Two strictly correlated electrons in a double dot

In continuous three-dimensional space, the density ρ is a sum of normalized Gaussians ∝ exp(−a|r − R|²) with centres R on the z axis: weight 1.25 with a = 1 at z = 0 and weight 0.75 with a = 4 at z = 3. At distance d the two electrons repel with 1/d. V is the least mean repulsion of any plan, a joint distribution of their positions with density ρ.

Bounds on V are rounded outwards (lower ones down, upper ones up). Percentages come from the printed numbers.

Let s be the distance from the z axis. Each electron has ⟨z⟩ = 1.125, a variance of 2.469 in z, and ⟨s²⟩ = 0.7188. The mean d² is at most 4(2.469 + 0.7188), which would need a fixed centre of mass. As 1/d is falling and convex in d², V ≥ 0.2800, which misses by 7.8% of V (in percentages, the best upper bound below stands for V). Independent electrons would repel by 0.692 (uncertified).

Putting them on opposite sides of the axis keeps ρ and maximizes d² = (z − z′)² + (s + s′)², which leaves a transport problem in the half-plane of (z, s). On a mesh, a plan that pairs cells gives an upper bound. A bilinear Kantorovich potential with u(r) + u(r′) ≤ 1/d everywhere gives V ≥ ∫ρu. Both allow for the curvature of 1/d, at most 2/d³, inside the cells, and for the density beyond the mesh.
cells | V ≥ | V ≤ | gap/V | time
18×6 | 0.2782 | 0.3074 | 9.6% | 0.2 s
30×10 | 0.2981 | 0.3051 | 2.3% | 0.3 s
48×16 | 0.30219 | 0.30426 | 0.68% | 2 s
72×24 | 0.30319 | 0.30397 | 0.26% | 16 s
108×36 | 0.30351 | 0.30385 | 0.11% | 160 s

Moving the dots, with their shapes fixed (72×24 cells):
centres | V ≥ | V ≤
0, 0.75 | 0.5105 | 0.5126
0, 1.5 | 0.4291 | 0.4306
0, 4.5 | 0.2373 | 0.2380

The rest is uncertified, from the finest mesh. For an electron at a given z, the table has the density per unit length, the mean number to its left, its partner's mean position and distance, u on and off the axis, and half the Hartree potential on the axis, which an independent partner would give. Only the potentials' slopes are comparable.
z | per length | number to the left | partner's z | distance | u, s = 0 | u, s = 0.7 | ½v_H
−1 | 0.26 | 0.10 | 2.2 | 3.5 | 0.138 | 0.131 | 0.62
−0.5 | 0.55 | 0.30 | 2.5 | 3.4 | 0.176 | 0.168 | 0.76
0 | 0.71 | 0.62 | 2.6 | 3.3 | 0.219 | 0.208 | 0.83
0.5 | 0.55 | 0.95 | 2.1 | 3.1 | 0.266 | 0.250 | 0.80
1 | 0.26 | 1.15 | −0.7 | 2.9 | 0.279 | 0.242 | 0.71
1.5 | 0.07 | 1.23 | −0.7 | 3.1 | 0.226 | 0.202 | 0.65
2 | 0.03 | 1.25 | −0.9 | 3.4 | 0.182 | 0.164 | 0.68
2.5 | 0.31 | 1.31 | −0.8 | 3.6 | 0.146 | 0.129 | 0.88
3 | 0.85 | 1.62 | −0.2 | 3.4 | 0.109 | 0.093 | 1.05
3.5 | 0.31 | 1.94 | 0.4 | 3.2 | 0.066 | 0.051 | 0.81

The plan has a correlation coefficient of −0.70 along the axis and −0.85 across it. Its mean d² is 11.039, against the limit of 12.8, and d has mean 3.3126 and spread 0.26. With 1.23 electrons below z = 1.5, both lie on one side of it with probability 0.23; the least possible is 0.23, and independence gives 0.53.